The mixture A₂B₂C in a three-dimensional trap, with Gaussian forces

Two bosons A of mass 1, two bosons B of mass 4 and one particle C of mass 3 move in ℝ³, each with p²/2m + ½mx² (ħ = ω = 1). A pair at distance r has V = exp(−r²) for AA, V = −2 exp(−r²) for AB, V = 4 exp(−r²) for AC, V = 2 exp(−r²) for BB and V = 2 exp(−r²) for BC. E is the ground-state energy.

Bounds, including those on the pairs' levels, are rounded outwards (lower ones down, upper ones up). The gap and percentages come from the printed numbers.

The total mass is 2 + 8 + 3 = 13. Post's identity makes H − 3/2 a sum of pair terms ½wp² + ½kr² + V, with k = mm′/13 and w = (m + m′)²/(13mm′). Bazley's projection certifies their levels.
pair | number | k | w | √(wk) | first order | level ≥
AA | 1 | 1/13 | 4/13 | 0.15385 | 0.2308 + 0.1925 | 0.3441
AB | 4 | 4/13 | 25/52 | 0.3846 | 0.5769 − 0.5926 | −0.2664
AC | 2 | 3/13 | 16/39 | 0.30769 | 0.4615 + 1.1223 | 0.9083
BB | 1 | 16/13 | 4/13 | 0.6154 | 0.9231 + 1.0887 | 1.8143
BC | 2 | 12/13 | 49/156 | 0.53846 | 0.8077 + 1.0039 | 1.5840
So E ≥ 1.5 + 0.3441 − 4 × 0.2664 + 2 × 0.9083 + 1.8143 + 2 × 1.5840 = 7.5774.

The internal kinetic energy of A₂ and B₂ can be reshared, since any normalized mix of pᵢ − P/N, pⱼ − P′/N′ and two species' relative momentum is conjugate to r, with P and P′ their total momenta. A share s from N bosons of total mass M gives like pairs w = 4s/M, and n unlike pairs √w = Σ√(s(N − 1)²/Mn) + √((M + M′)²/13MM′n). A gives 0.033 (was 2/13) to AA, 0.914 (was 8/13) to AB and 0.053 (was 3/13) to AC; B gives 0.74 (was 2/13) to AB, 0.168 (was 8/13) to BB and 0.092 (was 3/13) to BC (0.54 s to optimize).
pair | w, rounded down | √(wk) | first order | level ≥
AA | 0.033 × 2 ≥ 0.066000 | 0.07125 | 0.1069 + 0.3740 | 0.2502
AB | [√(0.914 × 1/8) + √(0.74 × 1/32) + √(25/208)]² ≥ 0.70017 | 0.46415 | 0.6962 − 0.5034 | −0.0086
AC | [√(0.053 × 1/4) + √(25/156)]² ≥ 0.26566 | 0.2476 | 0.3714 + 1.3402 | 0.8365
BB | 0.168 × 1/2 ≥ 0.084000 | 0.3215 | 0.4823 + 1.4120 | 1.5756
BC | [√(0.092 × 1/16) + √(121/624)]² ≥ 0.26644 | 0.4959 | 0.7439 + 1.0493 | 1.5459
Now E ≥ 1.5 + 0.2502 − 4 × 0.0086 + 2 × 0.8365 + 1.5756 + 2 × 1.5459 = 8.0562.

From above take exp(−½Σar²), with a = 0.036 for AA, 0.63 for AB, −0.06 for AC, 0.73 for BB and 0.49 for BC. A pair has ⟨r²⟩ = (3/2)R and ⟨exp(−r²)⟩ = (1 + R)^(−3/2), where R is its resistance in a network of conductances a. Modes within A have stiffness 2 × 0.036 + 2 × 0.63 − 1 × 0.06 = 1.272 and within B have stiffness 2 × 0.63 + 2 × 0.73 + 1 × 0.49 = 3.21. Energies are rounded up.
pair | R | (3/4)a(1/m + 1/m′) | (3/4)kR | ⟨V⟩ | all such pairs
AA | 2/1.272 ≈ 1.5723 | 0.0540 | 0.0908 | 0.2424 | 0.3872
AB | (1/2)/1.272 + (1/2)/3.21 + 1/2.38326 ≈ 0.96844 | 0.5907 | 0.2235 | −0.7241 | 0.3604
AC | (1/2)/1.272 + 1/0.5856 ≈ 2.10073 | −0.0600 | 0.3636 | 0.7326 | 2.0724
BB | 2/3.21 ≈ 0.62305 | 0.2738 | 0.5752 | 0.9673 | 1.8163
BC | (1/2)/3.21 + 1/0.8540 ≈ 1.326723 | 0.2144 | 0.9186 | 0.5636 | 3.3932
With the centre of mass, E ≤ 9.5295.

So 8.0562 ≤ E ≤ 9.5295. The gap 1.4733 is 22% of the trial state's Σ|⟨V⟩| = 6.70, and resharing closed 25% of Post's. Gaussians of the unrounded widths overshoot the reshared levels by totals of 0.1145 for AA, 0.2010 for AB, 0.7091 for AC, 0.0680 for BB and 0.1738 for BC, leaving 0.2069 for the trial state's extra kinetic energy and rounding. Repulsion wins, as E is above the free 7.5.

Changing only AB gives:
V for AB | A's share to AB | Post | reshared | upper
2 exp(−r²) | 0.56 | 12.465 | 12.468 | 13.357
−exp(−r²) | 0.849 | 9.499 | 9.692 | 10.821
−4 exp(−r²) | 0.962 | 2.833 | 3.981 | 6.031